Critical couplings of the well e^(−3r) (1 − 2e^(−r))², from Birman–Schwinger traces

In the continuum in three dimensions, H = −∇² − g v(r) (ħ = 1, mass ½), with v(r) = e^(−3r) (1 − 2e^(−r))². Bound states with ℓ = 0 appear at couplings g₁ < g₂ < …. Bound the first two from the sums Tₙ = Σⱼ gⱼ⁻ⁿ, then repeat for v multiplied by e^(−r) and for v multiplied by r.

Bounds are rounded outwards (lower ones down, upper ones up). Percentages come from the printed numbers.

At zero energy the reduced radial function obeys f″ = −g v f. Starting from f(∞) = 1, it is regular when the Jost function D(g) = f(0) vanishes. In f = Σ(−g)ⁿfₙ, with f₀ = 1, each fₙ₊₁ is v fₙ integrated twice from infinity. With D = Σ(−g)ⁿdₙ:

v f₀ = e^(−3r) − 4e^(−4r) + 4e^(−5r)
f₁ = e^(−3r)/9 − e^(−4r)/4 + 4e^(−5r)/25
d₁ = 1/9 − 1/4 + 4/25 = 19/900 ≈ 0.02111111
v f₁ = e^(−6r)/9 − 25e^(−7r)/36 + 361e^(−8r)/225 − 41e^(−9r)/25 + 16e^(−10r)/25
f₂ = e^(−6r)/324 − 25e^(−7r)/1764 + 361e^(−8r)/14400 − 41e^(−9r)/2025 + 4e^(−10r)/625
d₂ = 1/324 − 25/1764 + 361/14400 − 41/2025 + 4/625 = 21689/158760000 ≈ 0.0001366150
d₃ ≈ 4.032062×10⁻⁷, d₄ ≈ 6.667966×10⁻¹⁰, d₅ ≈ 7.019828×10⁻¹³, d₆ ≈ 5.112735×10⁻¹⁶

Decimals are shown rounded, and later steps use unrounded values. D is the determinant Π(1 − g/gⱼ) of a positive kernel, so T₁ = d₁, T₂ = d₁T₁ − 2d₂, and so on by Newton's identities:

T₂ = 361/810000 − 21689/79380000 = 169/980000 ≈ 0.0001724490
T₃ = 3211/882000000 − 412091/142884000000 + 815609143/674269596000000 ≈ 1.966114×10⁻⁶
T₄ ≈ 4.150684×10⁻⁸ − 2.355912×10⁻⁸ + 8.512132×10⁻⁹ − 2.667186×10⁻⁹ ≈ 2.379267×10⁻⁸
T₅ ≈ 2.926546×10⁻¹⁰, T₆ ≈ 3.617341×10⁻¹²

Positivity means Tₙ^(−1/n) < g₁ < Tₙ₋₁/Tₙ. By Bonferroni's inequalities, the first zero of D cut off at order n is a lower bound for odd n and an upper one for even n. A validated node count gives 80.72505 < g₁ < 80.72506, and brackets give each printed bound's relative error, from the middle of that interval.

n | Tₙ^(−1/n) | Tₙ₋₁/Tₙ | zero at order n
1 | 47.3 (41%) | none | 47.3 (41%)
2 | 76.1 (5.7%) | 122.5 (52%) | none
3 | 79.82 (1.1%) | 87.8 (8.8%) | 77.0 (4.6%)
4 | 80.51 (0.27%) | 82.7 (2.4%) | 81.14 (0.51%)
5 | 80.673 (0.064%) | 81.30 (0.71%) | 80.701 (0.030%)
6 | 80.711 (0.017%) | 80.91 (0.23%) | 80.7261 (0.0013%)

Four traces also define a 2×2 Ritz problem, (T₁ − gT₂)(T₃ − gT₄) = (T₂ − gT₃)², or g² − 687.5422g + 49567.25 = 0. Its roots G₁ ≈ 81.833 and G₂ ≈ 605.71 give g₁ ≤ 81.9, 1.7 times closer than T₃/T₄, and g₂ ≤ 606. Taking G₂⁻⁴ ≈ 7.43×10⁻¹² out of T₄ raises that trace's bound from 80.5173 to g₁ ≥ 80.5235, which removes 3.0% of its error. Taking G₁⁻² ≈ 0.00014933 out of T₂ gives g₂ ≥ 207, which is 19% below the node count's g₂ ≈ 254.94.

For v multiplied by e^(−r):
v f₀ = e^(−4r) − 4e^(−5r) + 4e^(−6r)
f₁ = e^(−4r)/16 − 4e^(−5r)/25 + e^(−6r)/9
d₁ = 1/16 − 4/25 + 1/9 = 49/3600 ≈ 0.01361111
v f₁ = e^(−8r)/16 − 41e^(−9r)/100 + 901e^(−10r)/900 − 244e^(−11r)/225 + 4e^(−12r)/9
f₂ = e^(−8r)/1024 − 41e^(−9r)/8100 + 901e^(−10r)/90000 − 244e^(−11r)/27225 + e^(−12r)/324
d₂ = 1/1024 − 41/8100 + 901/90000 − 244/27225 + 1/324 = 313721/6272640000 ≈ 0.00005001419
d₃ ≈ 8.561239×10⁻⁸, d₄ ≈ 8.410305×10⁻¹¹
T₂ = 2401/12960000 − 313721/3136320000 = 89107/1045440000 ≈ 0.00008523397
T₃ ≈ 1.160129×10⁻⁶ − 6.807487×10⁻⁷ + 2.568372×10⁻⁷ ≈ 7.362175×10⁻⁷
T₄ ≈ 1.0020738×10⁻⁸ − 4.262908×10⁻⁹ + 1.165280×10⁻⁹ − 3.36412×10⁻¹⁰ ≈ 6.586698×10⁻⁹
Then g² − 1387.092g + 142099.7 = 0, so 111.004 ≤ g₁ ≤ 111.39 and, from T₂, 464 ≤ g₂ ≤ 1276.

For v multiplied by r:
v f₀ = r e^(−3r) − 4r e^(−4r) + 4r e^(−5r)
f₁ = (2/27 + r/9)e^(−3r) − (1/8 + r/4)e^(−4r) + (8/125 + 4r/25)e^(−5r)
d₁ = 2/27 − 1/8 + 8/125 = 353/27000 ≈ 0.01307407
v f₁ = (2r/27 + r²/9)e^(−6r) − (91r/216 + 25r²/36)e^(−7r) + (5807r/6750 + 361r²/225)e^(−8r) − (189r/250 + 41r²/25)e^(−9r) + (32r/125 + 16r²/25)e^(−10r)
f₂ = (7/5832 + r/243 + r²/324)e^(−6r) − (1087/259308 + 1237r/74088 + 25r²/1764)e^(−7r) + (39473/6912000 + 5611r/216000 + 361r²/14400)e^(−8r) − (977/273375 + 3341r/182250 + 41r²/2025)e^(−9r) + (14/15625 + 16r/3125 + 4r²/625)e^(−10r)
d₂ = 7/5832 − 1087/259308 + 39473/6912000 − 977/273375 + 14/15625 ≈ 0.00004129552
d₃ ≈ 5.581711×10⁻⁸, d₄ ≈ 4.139528×10⁻¹¹
T₂ = 124609/729000000 − 6938951389/84015792000000 ≈ 0.00008834038
T₃ ≈ 1.15496862×10⁻⁶ − 5.3990067×10⁻⁷ + 1.6745134×10⁻⁷ ≈ 7.825193×10⁻⁷
T₄ ≈ 1.02307152×10⁻⁸ − 3.6480616×10⁻⁹ + 7.297571×10⁻¹⁰ − 1.655811×10⁻¹⁰ ≈ 7.146830×10⁻⁹
Then g² − 1278.326g + 127605.4 = 0, so 108.762 ≤ g₁ ≤ 109.15 and, from T₂, 477 ≤ g₂ ≤ 1170.

In these two cases node counts give g₁ ≈ 111.042 and 108.800, and g₂ ≈ 583.72 and 559.75, so g₂/g₁ goes from 3.16 to 5.26 and 5.14. Bargmann's 1/T₁ now falls short of g₁ by 34% and 30%, and T₂^(−1/2) by 2.5% and 2.2%.